Lattice gas on the Shastry–Sutherland lattice, with V₁, V₂, V₃ and W

The infinite Shastry–Sutherland lattice has sites (1,−2), (−2,−1), (2,1), (−1,2), repeated with periods (6,0) and (0,6), with metric R² = x² + y². Each site has an occupation n = 0 or 1, and H = Σ V nᵢnⱼ + Σ W nᵢnⱼnₖ, counting each pair once, with couplings labelled by symmetry class. W acts on every image of the triangle (2,1), (−1,2), (1,4) (1 per site).

class | R² | example | pairs per site
1 | 8 | (4,−1) to (2,1) | 1/2
2 | 10 | (2,1) to (−1,2) | 2
3 | 20 | (−2,−1) to (2,1) | 1

Bound the least energy per site E₀ at each density θ from 0 to 1, for (V₁, V₂, V₃, W) = (3, 3, 1, −1), (12, 3, 2, 1), (10, 4, 5, 2), (8, 6, 5, −3), (8, 6, 7, −3), (−12, 10, 2, −3), (20, 7, −1, 5), (4, 2, −1, −1), (20, 5, −15, 1) and (6, 3, −4, −3).

With spatial averages θ = ⟨n⟩, P = ⟨nᵢnⱼ⟩ and T = ⟨nᵢnⱼnₖ⟩, the energy per site is E = (1/2)V₁P₁ + 2V₂P₂ + V₃P₃ + WT. An inequality that holds in every state of a small cluster can be averaged over all the cluster's symmetry images. That makes it a linear constraint on these moments in any configuration, periodic or not. Below, a, b, c, … are the values on a cluster's sites, in order, and brackets give the classes of their pairs. Coexisting domains of two structures attain the chord between their points (θ, E). Kanamori's method proves a chord to be E₀ by writing E minus the chord as a sum of nonnegative terms.

For (3, 3, 1, −1), E = (3/2)P₁ + 6P₂ + P₃ − T. A search of periodic cells suggests these structures, with moments (θ, P₁, P₂, P₃, T):
I: the empty lattice; (0, 0, 0, 0, 0); E = 0
II: particles only where x − y ≡ 1 mod 3 (4-site cell); (1/4, 0, 0, 0, 0); E = 0
III: particles only where y ≡ 1, 5 mod 9 (12-site cell); (1/3, 0, 0, 1/6, 0); E = 1/6
IV: particles only where x ≡ 0 mod 2 (4-site cell); (1/2, 1/2, 0, 1/2, 0); E = 5/4
V: vacancies only where y ≡ 1, 5 mod 9 (12-site cell); (2/3, 1/3, 1/3, 1/2, 0); E = 3
VI: vacancies only where x − y ≡ 2 mod 3 (4-site cell); (3/4, 1/2, 1/2, 1/2, 1/4); E = 4
VII: the full lattice; (1, 1, 1, 1, 1); E = 15/2

On the triangle a (2,1), b (−1,2), c (1,4) [bc in class 1; abc in T], L₁ = ⟨bc(1−a)⟩ = P₁ − T ≥ 0.
Chord I–II is exact, as E = L₁ + (1/2)P₁ + 6P₂ + P₃ ≥ 0.
On the square a (1,−2), b (−2,−1), c (2,1), d (−1,2) [ab, ac, bd, cd in class 2; ad, bc in 3], the integer N = a+b+c+d has ⟨N⟩ = 4θ and ⟨N²⟩ = 4θ + 8P₂ + 4P₃, so (N−1)(N−2) ≥ 0 gives L₂ = 1 − 4θ + 4P₂ + 2P₃ ≥ 0.
Chord II–III is exact, as E − (2θ − 1/2) = L₁ + (1/2)L₂ + (1/2)P₁ + 4P₂ ≥ 0.
On (2,1), (−1,2), (1,4) [bc in 1; ab, ac in 2; abc in T], L₃ = ⟨(1−a)(1−b)(1−c)⟩ = 1 − 3θ + P₁ + 2P₂ − T ≥ 0.
Chord III–IV is exact, as E − ((13/2)θ − 2) = (1/2)L₂ + (3/2)L₃ + P₂ + (1/2)T ≥ 0.
On (2,1), (−1,2) [in class 2], L₄ = ⟨(1−a)(1−b)⟩ = 1 − 2θ + P₂ ≥ 0.
On the sites of L₂, N = a+b+c+d has ⟨N⟩ = 4θ and ⟨N²⟩ = 4θ + 8P₂ + 4P₃, so (N−2)(N−3) ≥ 0 gives L₅ = 3 − 8θ + 4P₂ + 2P₃ ≥ 0.
Chord IV–V is exact, as E − ((21/2)θ − 4) = (3/2)L₃ + L₄ + (1/2)L₅ + (1/2)T ≥ 0.
On (4,−1), (2,1) [in class 1], L₆ = ⟨(1−a)(1−b)⟩ = 1 − 2θ + P₁ ≥ 0.
Chord V–VI is exact, as E − (12θ − 5) = L₃ + 2L₄ + (1/2)L₅ + (1/2)L₆ ≥ 0.
On (−2,−1), (2,1) [in class 3], L₇ = ⟨(1−a)(1−b)⟩ = 1 − 2θ + P₃ ≥ 0.
Chord VI–VII is exact, as E − (14θ − 13/2) = L₃ + 4L₄ + (1/2)L₆ + L₇ ≥ 0.

So at chemical potential μ the ground state has θ = 1/4 for 0 < μ < 2, θ = 1/3 for 2 < μ < 13/2, θ = 1/2 for 13/2 < μ < 21/2, θ = 2/3 for 21/2 < μ < 12 and θ = 3/4 for 12 < μ < 14. A linear program at fixed θ also bounds E₀, starting from the range that the one-site moment leaves each term alone (Fréchet's inequalities). The table gives its bound at the θ of II, III, IV, V and VI as larger clusters are admitted, and the worst gap there, relative to the 3/4 by which IV beats a random arrangement with the same θ, which has E = 2.

θ | 1/4 | 1/3 | 1/2 | 2/3 | 3/4 | gap
each term alone (Fréchet) | −1/4 | −1/3 | −1/2 | 13/6 | 7/2 | 233%
plus L on ≤ 3 sites | 0 | 0 | 3/4 | 17/6 | 4 | 67%
plus L on ≤ 4 sites | 0 | 1/6 | 5/4 | 3 | 4 | 0

For (12, 3, 2, 1), E = 6P₁ + 6P₂ + 2P₃ + T. The candidates are:
I: θ = 0, E = 0
II: θ = 1/4, E = 0
III: θ = 1/3, E = 1/3
VIII: particles only where y ≡ 1 mod 3 (4-site cell); (1/2, 0, 1/4, 0, 0); E = 3/2
V: θ = 2/3, E = 5
VI: θ = 3/4, E = 29/4
VII: θ = 1, E = 15

Chord I–II is exact, as E = 6P₁ + 6P₂ + 2P₃ + T ≥ 0.
Chord II–III is exact, as E − (4θ − 1) = L₂ + 6P₁ + 2P₂ + T ≥ 0.
Chord III–VIII is exact, as E − (7θ − 2) = L₂ + L₃ + 5P₁ + 2T ≥ 0.
Chord VIII–V is exact, as E − (21θ − 9) = L₃ + L₅ + 5L₆ + 2T ≥ 0.
On (2,1), (−1,2), (1,4) [ab, ac in class 2; abc in T], L₈ = ⟨a(1−b)(1−c)⟩ = θ − 2P₂ + T ≥ 0.
Chord V–VI is exact, as E − (27θ − 13) = 4L₄ + L₅ + 6L₆ + L₈ ≥ 0.
Chord VI–VII is exact, as E − (31θ − 16) = 8L₄ + 6L₆ + 2L₇ + L₈ ≥ 0.
So θ = 1/4 for 0 < μ < 4, θ = 1/3 for 4 < μ < 7, θ = 1/2 for 7 < μ < 21, θ = 2/3 for 21 < μ < 27 and θ = 3/4 for 27 < μ < 31. At θ = 1/2 the linear program's bound, with Fréchet's inequalities always kept, drops from 3/2 to 1 without L₃. No other single L matters there.

For (10, 4, 5, 2), E = 5P₁ + 8P₂ + 5P₃ + 2T. The candidates are:
I: θ = 0, E = 0
II: θ = 1/4, E = 0
VIII: θ = 1/2, E = 2
V: θ = 2/3, E = 41/6
VI: θ = 3/4, E = 19/2
VII: θ = 1, E = 20

Chord I–II is exact, as E = 5P₁ + 8P₂ + 5P₃ + 2T ≥ 0.
Chord II–VIII is exact, as E − (8θ − 2) = 2L₂ + 5P₁ + P₃ + 2T ≥ 0.
Chord VIII–V is exact, as E − (29θ − 25/2) = (5/2)L₅ + 5L₆ + L₈ + T ≥ 0.
Chord V–VI is exact, as E − (32θ − 29/2) = 2L₄ + (5/2)L₅ + 5L₆ + 2L₈ ≥ 0.
Chord VI–VII is exact, as E − (42θ − 22) = 12L₄ + 5L₆ + 5L₇ + 2L₈ ≥ 0.
So θ = 1/4 for 0 < μ < 8, θ = 1/2 for 8 < μ < 29, θ = 2/3 for 29 < μ < 32 and θ = 3/4 for 32 < μ < 42.

For (8, 6, 5, −3), E = 4P₁ + 12P₂ + 5P₃ − 3T. The candidates are:
I: θ = 0, E = 0
II: θ = 1/4, E = 0
III: θ = 1/3, E = 5/6
VIII: θ = 1/2, E = 3
VI: θ = 3/4, E = 39/4
VII: θ = 1, E = 18

Chord I–II is exact, as E = 3L₁ + P₁ + 12P₂ + 5P₃ ≥ 0.
Chord II–III is exact, as E − (10θ − 5/2) = 3L₁ + (5/2)L₂ + P₁ + 2P₂ ≥ 0.
Chord III–VIII is exact, as E − (13θ − 7/2) = 2L₁ + (5/2)L₂ + L₃ + P₁ ≥ 0.
Chord VIII–VI is exact, as E − (27θ − 21/2) = 3L₃ + (3/2)L₅ + L₆ + 2L₇ ≥ 0.
Chord VI–VII is exact, as E − (33θ − 15) = 3L₃ + 6L₄ + L₆ + 5L₇ ≥ 0.
So θ = 1/4 for 0 < μ < 10, θ = 1/3 for 10 < μ < 13, θ = 1/2 for 13 < μ < 27 and θ = 3/4 for 27 < μ < 33. At θ = 1/2 the linear program's bound drops from 3 to 5/2 without L₃. No other single L matters there.

For (8, 6, 7, −3), E = 4P₁ + 12P₂ + 7P₃ − 3T. The candidates are:
I: θ = 0, E = 0
II: θ = 1/4, E = 0
VIII: θ = 1/2, E = 3
VI: θ = 3/4, E = 43/4
VII: θ = 1, E = 20

Chord I–II is exact, as E = 3L₁ + P₁ + 12P₂ + 7P₃ ≥ 0.
Chord II–VIII is exact, as E − (12θ − 3) = 3L₁ + 3L₂ + P₁ + P₃ ≥ 0.
Chord VIII–VI is exact, as E − (31θ − 25/2) = 3L₃ + (3/2)L₅ + L₆ + 4L₇ ≥ 0.
Chord VI–VII is exact, as E − (37θ − 17) = 3L₃ + 6L₄ + L₆ + 7L₇ ≥ 0.
So θ = 1/4 for 0 < μ < 12, θ = 1/2 for 12 < μ < 31 and θ = 3/4 for 31 < μ < 37.

For (−12, 10, 2, −3), E = −6P₁ + 20P₂ + 2P₃ − 3T. The candidates are:
I: θ = 0, E = 0
IX: particles only where x + y ≡ 3 mod 12 (8-site cell); (1/4, 1/4, 0, 0, 0); E = −3/2
IV: θ = 1/2, E = −2
X: vacancies only where x + y ≡ 3 mod 12 (8-site cell); (3/4, 3/4, 1/2, 1/2, 1/2); E = 5
VII: θ = 1, E = 13

On the sites of L₆, L₉ = ⟨b(1−a)⟩ = θ − P₁ ≥ 0.
On the sites of L₈, ⟨ab(1−c) + ac(1−b)⟩ = 2P₂ − 2T, so L₁₀ = P₂ − T ≥ 0.
Chord I–IX is exact, as E + 6θ = 6L₉ + 3L₁₀ + 17P₂ + 2P₃ ≥ 0.
Chord IX–IV is exact, as E − (−2θ − 1) = L₂ + 6L₉ + 3L₁₀ + 13P₂ ≥ 0.
Chord IV–X is exact, as E − (28θ − 16) = 13L₄ + L₅ + 6L₉ + 3L₁₀ ≥ 0.
Chord X–VII is exact, as E − (32θ − 19) = 17L₄ + 2L₇ + 6L₉ + 3L₁₀ ≥ 0.
So θ = 1/4 for −6 < μ < −2, θ = 1/2 for −2 < μ < 28 and θ = 3/4 for 28 < μ < 32.

For (20, 7, −1, 5), E = 10P₁ + 14P₂ − P₃ + 5T. The candidates are:
I: θ = 0, E = 0
XI: particles only where x + y ≡ 1, 11 mod 12 (8-site cell); (1/4, 0, 0, 1/4, 0); E = −1/4
III: θ = 1/3, E = −1/6
XII: particles only where 3x + y ≡ 1, 11 mod 12 (8-site cell); (1/2, 0, 1/4, 1/2, 0); E = 3
V: θ = 2/3, E = 15/2
XIII: vacancies only where x − y ≡ 1, 11 mod 12 (8-site cell); (3/4, 1/2, 1/2, 3/4, 1/4); E = 25/2
VII: θ = 1, E = 28

On the sites of L₇, L₁₁ = ⟨b(1−a)⟩ = θ − P₃ ≥ 0.
Chord I–XI is exact, as E + θ = L₁₁ + 10P₁ + 14P₂ + 5T ≥ 0.
On a (1,−2), b (−4,1), c (2,1), d (−1,2), e (1,4) [de in 1; ac, bd, cd, ce in 2; ad in 3; ab, be in a further class 5, with R² = 34; ae, bc in a further class 6, with R² = 36], N = b+c+2d+e−a has ⟨N⟩ = 4θ and ⟨N²⟩ = 8θ + 4P₁ + 8P₂ − 4P₃, so (N−1)(N−2) ≥ 0 gives L₁₂ = 1 − 2θ + 2P₁ + 4P₂ − 2P₃ ≥ 0.
Chord XI–III is exact, as E − (θ − 1/2) = (1/2)L₁₂ + 9P₁ + 12P₂ + 5T ≥ 0.
Chord III–XII is exact, as E − (19θ − 13/2) = 6L₃ + (1/2)L₁₂ + 3P₁ + 11T ≥ 0.
On the sites of L₁₂, N = b+c+2d+e−a has ⟨N⟩ = 4θ and ⟨N²⟩ = 8θ + 4P₁ + 8P₂ − 4P₃, so (N−2)(N−3) ≥ 0 gives L₁₃ = 3 − 6θ + 2P₁ + 4P₂ − 2P₃ ≥ 0.
Chord XII–V is exact, as E − (27θ − 21/2) = 6L₃ + 3L₆ + (1/2)L₁₃ + 11T ≥ 0.
Chord V–XIII is exact, as E − (60θ − 65/2) = 22L₄ + 9L₆ + 5L₈ + (1/2)L₁₃ ≥ 0.
Chord XIII–VII is exact, as E − (62θ − 34) = 24L₄ + 10L₆ + 5L₈ + L₁₁ ≥ 0.
So θ = 1/4 for −1 < μ < 1, θ = 1/3 for 1 < μ < 19, θ = 1/2 for 19 < μ < 27, θ = 2/3 for 27 < μ < 60 and θ = 3/4 for 60 < μ < 62. At θ = 2/3 the linear program's bound drops from 15/2 to 22/3 without L₁₃. No other single L matters there.

For (4, 2, −1, −1), E = 2P₁ + 4P₂ − P₃ − T. The candidates are:
I: θ = 0, E = 0
XI: θ = 1/4, E = −1/4
III: θ = 1/3, E = −1/6
IV: θ = 1/2, E = 1/2
XIII: θ = 3/4, E = 2
VII: θ = 1, E = 4

Chord I–XI is exact, as E + θ = L₁ + L₁₁ + P₁ + 4P₂ ≥ 0.
Chord XI–III is exact, as E − (θ − 1/2) = L₁ + (1/2)L₁₂ + 2P₂ ≥ 0.
Chord III–IV is exact, as E − (4θ − 3/2) = L₃ + (1/2)L₁₂ ≥ 0.
Chord IV–XIII is exact, as E − (6θ − 5/2) = L₃ + (1/2)L₁₃ ≥ 0.
Chord XIII–VII is exact, as E − (8θ − 4) = L₃ + 2L₄ + L₆ + L₁₁ ≥ 0.
So θ = 1/4 for −1 < μ < 1, θ = 1/3 for 1 < μ < 4, θ = 1/2 for 4 < μ < 6 and θ = 3/4 for 6 < μ < 8. At θ = 1/3 the linear program's bound drops from −1/6 to −1/3 without L₁₂. No other single L matters there.

For (20, 5, −15, 1), E = 10P₁ + 10P₂ − 15P₃ + T. The candidates are:
I: θ = 0, E = 0
XI: θ = 1/4, E = −15/4
XII: θ = 1/2, E = −5
XIII: θ = 3/4, E = −1
VII: θ = 1, E = 6

Chord I–XI is exact, as E + 15θ = 15L₁₁ + 10P₁ + 10P₂ + T ≥ 0.
Chord XI–XII is exact, as E − (−5θ − 5/2) = 10L₁₁ + (5/2)L₁₂ + 5P₁ + T ≥ 0.
Chord XII–XIII is exact, as E − (16θ − 13) = 4L₆ + L₈ + 9L₁₁ + 3L₁₃ ≥ 0.
Chord XIII–VII is exact, as E − (28θ − 22) = 12L₄ + 10L₆ + L₈ + 15L₁₁ ≥ 0.
So θ = 1/4 for −15 < μ < −5, θ = 1/2 for −5 < μ < 16 and θ = 3/4 for 16 < μ < 28.

For (6, 3, −4, −3), E = 3P₁ + 6P₂ − 4P₃ − 3T. The candidates are:
I: θ = 0, E = 0
XI: θ = 1/4, E = −1
IV: θ = 1/2, E = −1/2
VII: θ = 1, E = 2

Chord I–XI is exact, as E + 4θ = 3L₁ + 4L₁₁ + 6P₂ ≥ 0.
On a (1,−2), b (4,−1), c (2,1), d (−1,2), e (1,4), add these lines, whose means follow the arrows:
  d − (b + c + e) → −2θ
  bc + de → 2P₁
  2ab + ac + ce → 4P₂
  −2ad → −2P₃
  be − bd → 0, in class 5
  −(abc + cde) → −2T
Over 2⁵ states the least sum is −1, so L₁₄ = 1 − 2θ + 2P₁ + 4P₂ − 2P₃ − 2T ≥ 0.
Chord XI–IV is exact, as E − (2θ − 3/2) = L₁₁ + (3/2)L₁₄ ≥ 0.
Chord IV–VII is exact, as E − (5θ − 3) = 3L₃ + 4L₁₁ ≥ 0.
So θ = 1/4 for −4 < μ < 2 and θ = 1/2 for 2 < μ < 5.

The searches whose results were kept took 0.6 s.